Quantum Max Cut on a graph with 7 vertices and 12 edges

On 7 qubits, hᵢⱼ = (1 − SWAPᵢⱼ)/2 projects on a singlet. Bound the top eigenvalue λ of Σ hᵢⱼ over the 12 edges 1–2, 1–4, 1–5, 2–3, 2–5, 3–4, 3–6, 3–7, 4–5, 5–6, 5–7, 6–7.

Bounds are rounded outwards (lower ones down, upper ones up). Percentages come from the printed bounds, and the share of λ that the matching achieves is rounded down.

Any state's score bounds λ from below. A maximum cut, {1,3,5} | {2,4,6,7}, misses 1–5, 6–7, and scores 10/2 as a product state. Singlets on the matching 1–4, 3–7, 5–6 leave 1/4 on the other edges, and score 3 + 9/4 = 5.25.

From above, a star of d edges has Σh ≤ (d+1)/2, so the positive parts of 2⟨h⟩ − 1 form a fractional matching. Its dual, yᵢ + yⱼ ≥ 1 with y = 1/2 on every vertex, gives λ ≤ (12 + 3.5)/2 = 7.75.

Squares of Hermitian operators are nonnegative, and expand by h² = h and {hᵢⱼ, hᵢₖ} = (hᵢⱼ + hᵢₖ − hⱼₖ)/2. Images are under the 4 symmetries generated by (6 7) and (2 4).
  (3 − 2(h₁₂ + h₁₄) − h₁₅)² = 9 − 5(h₁₂ + h₁₄) − 3h₁₅ − 2h₂₄ − (h₂₅ + h₄₅), weight 25
  (2 − (h₁₂ + h₂₃ + h₂₅))² = 4 − 2(h₁₂ + h₂₃ + h₂₅) − 0.5(h₁₃ + h₁₅ + h₃₅), weight 41, 2 images
  (6 − 2(h₂₃ + h₃₄) − 3(h₃₆ + h₃₇))² = 36 − 12(h₂₃ + h₃₄) − 16.5(h₃₆ + h₃₇) − 2h₂₄ − 3(h₂₆ + h₂₇ + h₄₆ + h₄₇) − 4.5h₆₇, weight 18
  (5 − 2(h₂₅ + h₄₅ + h₅₆ + h₅₇))² = 25 − 10(h₂₅ + h₄₅ + h₅₆ + h₅₇) − 2(h₂₄ + h₂₆ + h₂₇ + h₄₆ + h₄₇ + h₆₇), weight 10
  (3 − 2(h₁₂ + h₁₅ + h₂₅))² = 9 − 6(h₁₂ + h₁₅ + h₂₅), weight 15, 2 images
  (3 − 2(h₅₆ + h₅₇ + h₆₇))² = 9 − 6(h₅₆ + h₅₇ + h₆₇), weight 33
The weighted sum is ≥ 0, with constant 25×9 + 2×41×4 + 18×36 + 10×25 + 2×15×9 + 33×9 = 2018. Dropping non-edges, each coefficient of −h should reach 297:
  1–2, 1–4: 25×5 + 41×2 + 15×6 = 297
  1–5: 25×3 + 2×41×0.5 + 2×15×6 = 296, short by 1
  2–3, 3–4: 41×2 + 18×12 = 298
  2–5, 4–5: 25×1 + 41×2 + 10×10 + 15×6 = 297
  3–6, 3–7: 18×16.5 = 297
  5–6, 5–7: 10×10 + 33×6 = 298
  6–7: 18×4.5 + 10×2 + 33×6 = 299
Since h ≤ 1, λ ≤ (2018 + 1)/297 < 6.7980.

Diagonalization certifies 6.42724 ≤ λ ≤ 6.42725. Measured from the lower end, the stars are 21% off and these squares 5.8%. At level k of a hierarchy, a semidefinite program finds the best sum of squares of degree-k polynomials in Paulis or swaps:
  Pauli level 1 (12 moments): λ ≤ 9.0001, 40% off
  swap level 1 (53 moments): λ ≤ 6.4899, 0.97% off
  Pauli level 2 (53 moments): λ ≤ 6.4371, 0.15% off
  swap level 2 (89 moments, 0.4 s): λ ≤ 6.42725, <0.001% off

Uncertified ⟨h⟩ at swap level 1 (in brackets, the top eigenstate), for one edge of each symmetry class: 0.74 (0.74) on 1–2, 0.06 (0.07) on 1–5, 0.61 (0.59) on 2–3, 0.57 (0.55) on 2–5, 0.59 (0.64) on 3–6, 0.62 (0.67) on 5–6, 0.18 (0.00) on 6–7. The relaxation puts 7.598 on the 21 pairs within {1…7}, where a total spin ≥ 1/2 allows (7 − 1)(7 + 3)/8 = 7.5. That constraint alone gives 6.4514, closing 61% of the gap.

Total spin 7/2 scores 0. For each lower total spin S, the top eigenvalue, and its bound from swap level 1 with ⟨hS²⟩ = S(S+1)⟨h⟩ imposed:
  S = 5/2, irrep [6,1], dimension 7 − 1 = 6: x/2 ≈ 3.301, where x³ − 12x² + 42x − 42 = 0; bound 3.301
  S = 3/2, irrep [5,2], dimension 21 − 7 = 14: 5.564; bound 5.565
  S = 1/2, irrep [4,3], dimension 35 − 21 = 14: 6.427; bound 6.432
Only S = 1/2 has a bound reaching λ.

By the printed squares alone, the matching achieves 5.25/6.7980 ≥ 77.2% of λ.